The transverse-field Ising model on a truncated tetrahedron with capped hexagons, at Γ = 2

With Pauli matrices on 16 sites, H = C − Γ Σ Xᵢ and C = Σ J ZᵢZⱼ over 42 bonds:
J = −1 on the path 1–2–…–16, 1–3, 1–5, 1–6, 1–13, 2–10, 2–12, 2–13, 3–5, 3–10, 4–8, 4–9, 4–10, 5–7, 5–8, 6–13, 6–14, 7–14, 7–15, 8–15, 9–11, 9–15, 10–12, 11–15, 11–16, 12–16, 13–16, 14–16
Bound the lowest energy E₀.

Bounds are rounded outwards (lower ones down, upper ones up), and the values g(b) are rounded down before they are summed. Errors come from the printed bounds.

C is least, −42, in 2 configurations, such as all up. So −42 − 16×2 = −74 ≤ E₀ ≤ −42. Give each site half of its bonds' energy, of size at most ½Σ|J|. Xᵢ anticommutes with that, so E₀ ≥ −12×√(2² + 2.5²) − 4×√(2² + 3²) ≥ −52.841.

No off-diagonal element is positive, so E₀ ≥ min Hψ/ψ over configurations, for any ψ > 0 (Barta). Take ψ = r^(C/2) with r = 0.7722. If flipping site i raises C by 2bᵢ, then Hψ/ψ = Σ g(bᵢ) with g(b) = −b/2 − 2×0.7722ᵇ, which is at least −3.425 at b = 6, −3.05 at 5, −2.712 at 4, −2.421 at 3, −2.193 at 2, −2.045 at 1, −2 at 0, −2.091 at −1, −2.355 at −2, −2.844 at −3, −3.625 at −4, −4.785 at −5, −6.434 at −6. The worst configuration at 8 of the 24 values of C:
C | configurations | down spins of the worst | Hψ/ψ
−42 | 2 | {} | 4g(6) + 12g(5) ≥ −50.3
−32 | 24 | {1} | 2g(6) + 8g(5) + 2g(4) + 3g(3) + g(−5) ≥ −48.722
−30 | 8 | {5} | 3g(6) + 6g(5) + 6g(3) + g(−6) ≥ −49.535
−16 | 720 | {1,2,4} | g(6) + 4g(5) + 4g(3) + 3g(2) + g(−1) + 2g(−3) + g(−5) ≥ −44.452
−8 | 3216 | {5,9,13} | 2g(4) + 7g(3) + 4g(1) + g(−5) + 2g(−6) ≥ −48.204
0 | 8472 | {3,7,9,13} | 3g(3) + 3g(2) + 6g(1) + 3g(−5) + g(−6) ≥ −46.901
6 | 6224 | {5,10,13,15} | 12g(1) + 4g(−6) ≥ −50.276
14 | 150 | {1,2,4,6,8,11,12,14} | g(0) + 8g(−1) + 2g(−2) + 4g(−3) + g(−4) ≥ −38.439
The other 16 values of C give at least −49.523, so Barta's bound is E₀ ≥ −50.3.

The eigenvector certifies −48.18376 ≤ E₀ ≤ −48.18375. It has mean X ≈ 0.39, and weight ≈ 0.54 on the 2 minima of C. Optimized Barta and Rayleigh bounds, with sizes counted after symmetry, and errors from that upper end relative to the 6.18375 that it gains below −42:
  log ψ ∝ C (1 parameter, 0.1 s): −50.283 (34%) and −47.364 (13%)
  a weight per bond (3 parameters, 0.1 s): −49.524 (22%) and −47.370 (13%)
  + ZᵢZⱼ at distance 2 (7 parameters, 0.2 s): −48.952 (12%) and −47.952 (3.7%)
  + all ZᵢZⱼ (9 parameters, 0.2 s): −48.809 (10%) and −47.997 (3.0%)
  + any function of each bᵢ (16 parameters, 0.6 s): −48.246 (1.0%) and −48.166 (0.29%)
Minimizing ⟨H⟩ subject only to ⟨O†O⟩ ≥ 0 needs no enumeration. It gives −48.770 (9.5%; 29 moments) with O spanned by 1 and single Paulis, −48.770 (9.5%; 91 moments, 0.1 s) with bond ZZ too and −48.225 (0.67%; 796 moments, 8 s) with all bond strings.

The two simple lower bounds at other fields, each retuned:
Γ | anticommutation ≥ | r | Barta ≥ | E₀ ≤
0.25 | −42.20 | 0.53 | −42.15 | −42.09
1 | −44.97 | 0.676 | −44.08 | −43.53
3 | −63.84 | 0.8314 | −60.27 | −56.14
10 | −165.46 | 0.9479 | −162.90 | −161.17